Energy bounds for the spin-½ Heisenberg chain with copper-mean bonds

An infinite chain has spins Sₙ of length ½ (ħ = 1). A bond of type A adds Sₙ·Sₙ₊₁ to H, and one of type B adds −2 Sₙ·Sₙ₊₁. The letters are those of the infinite word that A → ABB, B → A generates. Bound the ground-state energy per site, e.

Bounds are rounded outwards (lower ones down, upper ones up). Gaps come from the printed bounds.

The word begins ABBAAABBABBABBAAABBAAABB. The letter counts transform by [[1, 1], [2, 0]], with leading eigenvalue 2, so A and B have frequencies 1/2 and 1/2. Counting longer words in the substituted ones gives theirs likewise. Share each term equally among the windows of three spins that hold it. H is the sum of the windows' operators, so e is at least the mean of their lowest levels.

bonds | frequency | operator | lowest level
AA | 1/4 | 0.5 S₁·S₂ + 0.5 S₂·S₃ | −0.5
AB | 1/4 | 0.5 S₁·S₂ − S₂·S₃ | (1 − 2√7)/8 ≈ −0.53644
BA | 1/4 | −S₁·S₂ + 0.5 S₂·S₃ | (1 − 2√7)/8 ≈ −0.53644
BB | 1/4 | −S₁·S₂ − S₂·S₃ | −0.5

So e ≥ −0.5183.

On four spins equal shares give −0.5084. Shares may depend on the word, if they still add up along the chain. These optimized and rounded ones do better:

bonds | frequency | operator | lowest level
AAA | 1/8 | 0.25 S₁·S₂ + 0.5 S₂·S₃ + 0.25 S₃·S₄ | −0.5
AAB | 1/8 | 0.25 S₁·S₂ + 0.75 S₂·S₃ − 2 S₃·S₄ | −0.9630
ABB | 1/4 | 0 | 0
BAA | 1/8 | −2 S₁·S₂ + 0.75 S₂·S₃ + 0.25 S₃·S₄ | −0.9630
BAB | 1/8 | −2 S₁·S₂ + S₂·S₃ − 2 S₃·S₄ | (3 − 2√21)/4 ≈ −1.5413
BBA | 1/4 | 0 | 0

So e ≥ −0.4960.

On five spins equal shares give −0.4999. These optimized and rounded ones do better:

bonds | frequency | operator | lowest level
AAAB | 1/8 | 0.1 S₁·S₂ + 0.4 S₂·S₃ + 0.7 S₃·S₄ − 1.4 S₄·S₅ | −0.8986
AABB | 1/8 | 0.1 S₁·S₂ + 0.2 S₂·S₃ − 0.4 S₃·S₄ − 0.2 S₄·S₅ | −0.2849
ABBA | 1/4 | 0 | 0
BAAA | 1/8 | −1.4 S₁·S₂ + 0.7 S₂·S₃ + 0.4 S₃·S₄ + 0.1 S₄·S₅ | −0.8986
BABB | 1/8 | −0.8 S₁·S₂ + 0.5 S₂·S₃ − S₃·S₄ − 0.2 S₄·S₅ | −0.7551
BBAA | 1/8 | −0.2 S₁·S₂ − 0.4 S₂·S₃ + 0.2 S₃·S₄ + 0.1 S₄·S₅ | −0.2849
BBAB | 1/8 | −0.2 S₁·S₂ − S₂·S₃ + 0.5 S₃·S₄ − 0.8 S₄·S₅ | −0.7551

So e ≥ −0.4847.

From above, cut the chain into blocks in symmetrized ground states, so that cut bonds average to zero. For example, open blocks have ground energies −0.750 for A, −0.500 for B, −1.616 for AAA, −1.432 for AAB, −1.545 for ABB and −1.541 for BAB. Optimized cuts give e ≤ −0.312 for blocks of up to 2 spins, −0.385 for 4, −0.425 for 6, −0.436 for 8, −0.441 for 10, −0.454 for 12 and −0.454 for 14. With up to six, the main blocks are ABBA (62% of the spins) and ABBAB (37%). After 10 substitutions A and B become blocks of 1365 and 683 spins that tile the chain with the frequencies of A and B. On them, matrix-product states of bond dimension 16 have energies of at most −642.364 and −321.227, so the mean energy over the mean length gives e ≤ −0.4705.

In the optimized lower bounds below, each window may pass to the next any operator on their common spins, which can beat the shares printed above. A gap is the distance to −0.4705, as a fraction of |e| ≈ 0.4705.

spins | words | equal shares | gap | optimized | gap | time
3 | 4 | −0.5183 | 10% | −0.5183 | 10% | 0.06 s
4 | 6 | −0.5084 | 8.1% | −0.495 | 5.2% | 0.1 s
5 | 7 | −0.4999 | 6.2% | −0.483 | 2.7% | 0.2 s
6 | 8 | −0.496 | 5.4% | −0.482 | 2.4% | 0.4 s
7 | 10 | −0.491 | 4.4% | −0.4785 | 1.7% | 0.7 s
8 | 12 | −0.490 | 4.1% | −0.4777 | 1.5% | 4 s

Hence −0.4777 ≤ e ≤ −0.4705. The lower bound comes from the optimized windows of eight spins in this table, by a separate certificate that is not printed.